Temple and Schur bounds for V₄ as a square

All 4 sites are V⁴⁺ (s = 1/2). H = Σ J Sᵢ·Sⱼ over 4 bonds (model values, cm⁻¹):
J = 20 on 1–2, 3–4
J = 16 on 1–4
J = 15 on 2–3
Bound E(S), the lowest energy of total spin S, and find the ground state's spin.

Bounds are rounded outwards (lower ones down, upper ones up), and the squared elements w and the terms of Schur's sum are rounded up. Errors and differences come from the printed numbers.

With S(…) summing spins, H is H₀ = 16 S(1,3)·S(2,4) plus V = 4 S₁·S₂ − S₂·S₃ + 4 S₃·S₄. If S(1,3) and S(2,4) have spins a and b, H₀ has Kambe's levels ε = −8 a(a+1) − 8 b(b+1) + 8 S(S+1). Piece by piece,
  4 S₁·S₂ ≥ −4×(1/2)×(1/2 + 1) = −3
  −S₂·S₃ ≥ −(1/2)×(1/2) = −0.25
  4 S₃·S₄ ≥ −4×(1/2)×(1/2 + 1) = −3
So V ≥ −3 − 0.25 − 3 = −6.25.

By Weyl, a sector's nth level is at least its nth ε − 6.25; ρ is this bound for n = 2. Its first Kambe state has ⟨H⟩ = η ≥ E, where each bond of V adds J × projection factors × the dot product of the groups it joins. V's squared elements w to other states follow from 6j symbols, and only nonzero ones are listed. Temple gives E ≥ η − Σw/(ρ − η) if η < ρ. The Schur complement gives E ≥ L if L < ρ and Σ w/(ε − 6.25 − L) ≤ η − L.

S = 1, 3 multiplets: (a, b) = (1, 1) at ε = −16, (0, 1) at 0, (1, 0) at 0.
  η = −16 + 4×(1/2)×(1/2)×(−1) − 1×(1/2)×(1/2)×(−1) + 4×(1/2)×(1/2)×(−1) = −17.75, and ρ = −6.25.
  To (0, 1) at 0: w = (4 + 1 − 4)²×1/8 = 0.125
  To (1, 0) at 0: w = (4 − 1 − 4)²×1/8 = 0.125
  Temple: E ≥ −17.75 − 0.25/11.5 ≥ −17.7718.
  Schur: L = −17.7717 works, as 0.125/11.5217 + 0.125/11.5217 ≤ 0.01085 + 0.01085 = 0.0217 ≤ 0.0217.

S = 0, 2 multiplets: (a, b) = (1, 1) at ε = −32, (0, 0) at 0.
  η = −32 + 4×(1/2)×(1/2)×(−2) − 1×(1/2)×(1/2)×(−2) + 4×(1/2)×(1/2)×(−2) = −35.5, and ρ = −6.25.
  To (0, 0) at 0: w = (4 + 1 + 4)²×3/16 < 15.188
  Temple: E ≥ −35.5 − 15.188/29.25 ≥ −36.0193.
  Schur: L = −36.0104 works, as 15.188/29.7604 ≤ 0.510343 ≤ 0.5104.

Diagonalization certifies −17.76250 ≤ E(1) ≤ −17.76249. Errors from that upper end, relative to η − E ≈ −17.75 + 17.76249 = 0.01249, with Schur and Ritz keeping the lowest Kambe states exactly:
  Weyl: ≥ −22.25 (35929%)
  Temple: ≥ −17.7718 (75%)
  1 state: ≥ −17.7717 (74%), ≤ −17.75 (100%)
Second-order perturbation theory, −17.75 − 0.125/16 − 0.125/16 ≈ −17.7656, is too low by 25% of η − E.

For other spins Weyl gives E(2) ≥ 9.75 from (1, 1). So S = 0 is lowest, by between −17.7625 + 35.5 = 17.7375 and −17.76249 + 36.0104 = 18.24791 cm⁻¹.